A donor with mass ratio 2: a lower bound from the local energy, built term by term

An electron moves at distance r from a charge 1 fixed at the origin, and at distance ρ from the z axis. Its mass is 2 along z and 1 across, so throughout, the z terms of ∇² and of products of gradients are divided by 2. E is the ground-state energy. In the crystal's effective atomic units
  H = −∇²/2 + V, with V = −1/r.
A large variational calculation gives E ≈ −0.620711 (computed), and the continuum starts at 0. The task is to prove a lower bound without a basis set.

The configurations are 0 ≤ ρ ≤ r. The lowest state is unique and has no nodes, so it is a function of r and ρ. With Δ = ∇²,
  |∇r|² = 1/2 + ρ²/(2r²), |∇ρ|² = 1, ∇r·∇ρ = ρ/r, Δr = 2/r − ρ²/(2r³), Δρ = 1/ρ.

The local energy of φ = exp(−S) is
  W = Hφ/φ = V + ΔS/2 − |∇S|²/2.
For any state ψ of this form, integration by parts gives ⟨ψ|H − W|ψ⟩ = ∫|∇ψ − ψ∇φ/φ|²/2 ≥ 0, so E ≥ inf W (Barta's inequality). Here S must be finite inside the region. It may have cusps, but no kink across a surface, which would add a delta function to W. W is concave in the coefficients of S, so optimizing them is a convex problem with one constraint for each configuration, and only a few constraints are active. Adding a multiple of f to S changes W at the rate Δf/2 − ∇S·∇f. It can raise the best bound by at most its coefficient times the sum of these rates, weighted by the active constraints' Lagrange multipliers. Limits are for ε → 0⁺. Where W diverges, the constraint is that its leading coefficient is not negative, and the rates are those of that coefficient. The rates use the printed coefficients. Multipliers and optimized values are only computed. The multipliers add up to 1, apart from those where W diverges, and negligible ones are left out. “Proved” means that W ≥ the bound, with its denominators cleared, was verified rigorously for all configurations by Bernstein subdivision. Proved bounds are rounded down, and the gaps and their percentages come from the bounds and E as printed.

Start with S = αr, for which
  W = (α − 1)/r − αρ²/(4r³) − α²/4 − α²ρ²/(4r²).
With α = 1.34, E ≥ −0.9 is proved, which leaves a gap of 0.28 to the computed E.
At the optimum, the active constraints are:
  (1) r = 1, ρ = 1 (perpendicular to the axis): W = −α²/2 + 3α/4 − 1, multiplier 1
  (2) r = ε, ρ = ε (at the origin, perpendicular to the axis): εW → 3α/4 − 1, multiplier 0.78
Constraint (1) lies on r = ρ, where
  W = (3α − 4)/(4ρ) − α²/2.

Each new term comes from a scan of simple ones, with constants sized from the variational wave function. Every candidate in turn is added, with all the coefficients roughly optimized, and one is picked by how much of the gap it closes, with a penalty for a long Δf. The other candidates shown are sampled afterwards, favouring those that gain, but leaving out any that beat it or nearly tie. Pairs of the candidates shown are tried too, though some may be skipped. A pair is kept only if it looks clearly better than those tried that include the term picked and have no tiny coefficient. The search also tries dropping a term that it added earlier, or changing any constant in it. These tries are reported only when they are adopted.

Round 1. About 60 candidates are tried for a term βf, including these:
  f = ρ, Δf = 1/ρ. It makes εW → β/2 at r = 1 + ε, ρ = ε, so β ≥ 0.
  f = ρ⁴/r³, Δf = 16ρ²/r³ − 24ρ⁴/r⁵ + 15ρ⁶/(2r⁷).
  f = r²/(0.5 + r), Δf = 5/(0.5 + r) − 4r/(0.5 + r)² − 3ρ²/(2r(0.5 + r)²) + r²/(0.5 + r)³ + ρ²/(0.5 + r)³.
  f = ρ²/(0.3 + ρ), Δf = 4/(0.3 + ρ) − 5ρ/(0.3 + ρ)² + 2ρ²/(0.3 + ρ)³.
  f = ρ⁶/r⁵, Δf = 36ρ⁴/r⁵ − 55ρ⁶/r⁷ + 35ρ⁸/(2r⁹).
  f = ρ⁴/(0.5 + r)³, Δf = 16ρ²/(0.5 + r)³ − 30ρ⁴/(r(0.5 + r)⁴) + 3ρ⁶/(2r³(0.5 + r)⁴) + 6ρ⁶/(r²(0.5 + r)⁵) + 6ρ⁴/(0.5 + r)⁵.
With all the coefficients optimized again:
  f | rates at (1), (2) | weighted sum | best β | bound
  ρ | −0.84, 0.5 | −0.45 | no gain (meaning under about 1% of what is left to gain)
  ρ⁴/r³ | −1.6, −0.25 | −1.8 | −0.092 | −0.760
  r²/(0.5 + r) | −0.45, 0 | −0.45 | no gain
  ρ²/(0.3 + ρ) | −0.75, 0 | −0.75 | −0.060 | −0.874
  ρ⁶/r⁵ | −2.1, −0.75 | −2.7 | −0.047 | −0.799
  ρ⁴/(0.5 + r)³ | −0.45, 0 | −0.45 | no gain
Keep ρ⁴/r³, so that S = αr + βρ⁴/r³.
With β = −0.09 and α = 1.323, E ≥ −0.761 is proved, which leaves a gap of 0.14.
At the optimum, the active constraints are:
  (1) r = 1/ε, ρ = 1/ε (far away, perpendicular to the axis): W → −α²/2 − αβ − β²/2, multiplier 1
  (2) r = 1.15ε, ρ = ε (at the origin, at 60° to the axis): the coefficient of 1/ε in W, multiplier 1.7

Round 2. About 60 candidates are tried for a term γf, including these:
  f = ln(2 + r²), Δf = 5/(2 + r²) − 2r²/(2 + r²)² − 2ρ²/(2 + r²)².
  f = ρ²/(1 + ρ), Δf = 4/(1 + ρ) − 5ρ/(1 + ρ)² + 2ρ²/(1 + ρ)³.
  f = ρ⁶/r⁵.
  f = ρ⁴/(3 + r)², Δf = 16ρ²/(3 + r)² − 20ρ⁴/(r(3 + r)³) + ρ⁶/(r³(3 + r)³) + 3ρ⁶/(r²(3 + r)⁴) + 3ρ⁴/(3 + r)⁴. It makes ε²W → −2γ² at r = 1/ε, ρ = 1/ε, so γ = 0.
  f = r²/(3 + r), Δf = 5/(3 + r) − 4r/(3 + r)² − 3ρ²/(2r(3 + r)²) + r²/(3 + r)³ + ρ²/(3 + r)³.
  f = ρ⁴/(1 + r)³, Δf = 16ρ²/(1 + r)³ − 30ρ⁴/(r(1 + r)⁴) + 3ρ⁶/(2r³(1 + r)⁴) + 6ρ⁶/(r²(1 + r)⁵) + 6ρ⁴/(1 + r)⁵.
  f = ln(0.5 + r²), Δf = 5/(0.5 + r²) − 2r²/(0.5 + r²)² − 2ρ²/(0.5 + r²)².
With all the coefficients optimized again:
  f | rates at (1), (2) | weighted sum | best γ | bound
  ln(2 + r²) | 0, 0 | 0 | no gain
  ρ²/(1 + ρ) | −1.2, 0 | −1.2 | −0.10 | −0.701
  ρ⁶/r⁵ | −1.2, 1.1 | 0.67 | 0.053 | −0.737
  r²/(3 + r) | −1.2, 0 | −1.2 | −0.089 | −0.710
  ρ⁴/(1 + r)³ | −1.2, 0 | −1.2 | −0.067 | −0.707
  ln(0.5 + r²) | 0, 0 | 0 | no gain
Keep ρ²/(1 + ρ), so that S = αr + βρ⁴/r³ + γρ²/(1 + ρ).
With γ = −0.1, β = −0.12 and α = 1.4, E ≥ −0.705 is proved, which leaves a gap of 0.084.
At the optimum, the active constraints are:
  (1) r = 0.51, ρ = 0.45 (at 62° to the axis): multiplier 0.68
  (2) r = 1/ε, ρ = 1/ε (far away, perpendicular to the axis): W → −α²/2 − αβ − αγ − β²/2 − βγ − γ²/2, multiplier 0.21
  (3) r = 1.2, ρ = 1.2 (perpendicular to the axis): multiplier 0.08
  (4) r = 1/ε, ρ = 0 (far away, along the axis): W → 2γ − α²/4, multiplier 0.03

Round 3. About 60 candidates are tried for a term δf, including these:
  f = ρ²/(0.5 + r)², Δf = 4/(0.5 + r)² − 12ρ²/(r(0.5 + r)³) + ρ⁴/(r³(0.5 + r)³) + 3ρ⁴/(r²(0.5 + r)⁴) + 3ρ²/(0.5 + r)⁴.
  f = ρ⁶/r⁵.
  f = r²ρ²/(5 + r²), Δf = 4r²/(5 + r²) + 13ρ²/(5 + r²) − 17r²ρ²/(5 + r²)² − 4ρ⁴/(5 + r²)² + 4r⁴ρ²/(5 + r²)³ + 4r²ρ⁴/(5 + r²)³. It makes ε²W → −2δ² at r = 1/ε, ρ = 1/ε, so δ = 0.
  f = ρ. It makes εW → δ/2 at r = 1 + ε, ρ = ε, so δ ≥ 0.
With all the coefficients optimized again:
  f | rates at (1), (2), (3), (4) | weighted sum | best δ | bound
  ρ²/(0.5 + r)² | −0.17, 0, −0.43, 0 | −0.15 | −0.026 | −0.699
  ρ⁶/r⁵ | 1.5, −1.2, −1.8, 0 | 0.62 | 0.050 | −0.686
  ρ | 0.065, −1.2, −0.78, +∞ | +∞ | no gain
Keep ρ⁶/r⁵, so that S = αr + βρ⁴/r³ + γρ²/(1 + ρ) + δρ⁶/r⁵.
With δ = 0.05, γ = −0.09, β = −0.2 and α = 1.41, E ≥ −0.688 is proved, which leaves a gap of 0.067.
At the optimum, the active constraints are:
  (1) r = 1.18, ρ = 1.18 (perpendicular to the axis): multiplier 0.67
  (2) r = 0.35, ρ = 0.26 (at 48° to the axis): multiplier 0.28
  (3) r = 1/ε, ρ = 0 (far away, along the axis): W → 2γ − α²/4, multiplier 0.05

Round 4. About 60 candidates are tried for a term ηf, including these:
  f = ln(0.2 + r² − ρ²), Δf = 1/(0.2 + r² − ρ²) − 2r²/(0.2 + r² − ρ²)² + 2ρ²/(0.2 + r² − ρ²)².
  f = ρ⁴/r², Δf = 16ρ²/r² − 17ρ⁴/r⁴ + 4ρ⁶/r⁶. It makes ε²W → −2η² at r = 1/ε, ρ = 1/ε, so η = 0.
  f = ρ⁴/(0.5 + r)³.
  f = ln(1 + r² − ρ²), Δf = (1 − r² + ρ²)/(1 + r² − ρ²)².
With all the coefficients optimized again:
  f | rates at (1), (2), (3) | weighted sum | best η | bound
  ln(0.2 + r² − ρ²) | 2.5, 0.16, 0 | 1.7 | 0.018 | −0.673
  ρ⁴/(0.5 + r)³ | −0.50, 0.49, 0 | −0.20 | −0.031 | −0.683
  ln(1 + r² − ρ²) | 0.5, 0.19, 0 | 0.39 | 0.10 | −0.668
Keep ln(1 + r² − ρ²), so that S = αr + βρ⁴/r³ + γρ²/(1 + ρ) + δρ⁶/r⁵ + η ln(1 + r² − ρ²).
With η = 0.1, δ = 0.06, γ = −0.098, β = −0.196 and α = 1.375, E ≥ −0.67 is proved, which leaves a gap of 0.049.

In all, S = 1.375r − 0.196ρ⁴/r³ − 0.098ρ²/(1 + ρ) + 0.06ρ⁶/r⁵ + 0.1 ln(1 + r² − ρ²)
gives E ≥ −0.67. The gap is 18% of the first one, and 7.9% of the binding energy. Optimized, all the terms give −0.668, and leaving out one that was added earlier would give:
  without ρ⁴/r³: −0.722
  without ρ²/(1 + ρ): −0.737
  without ρ⁶/r⁵: −0.687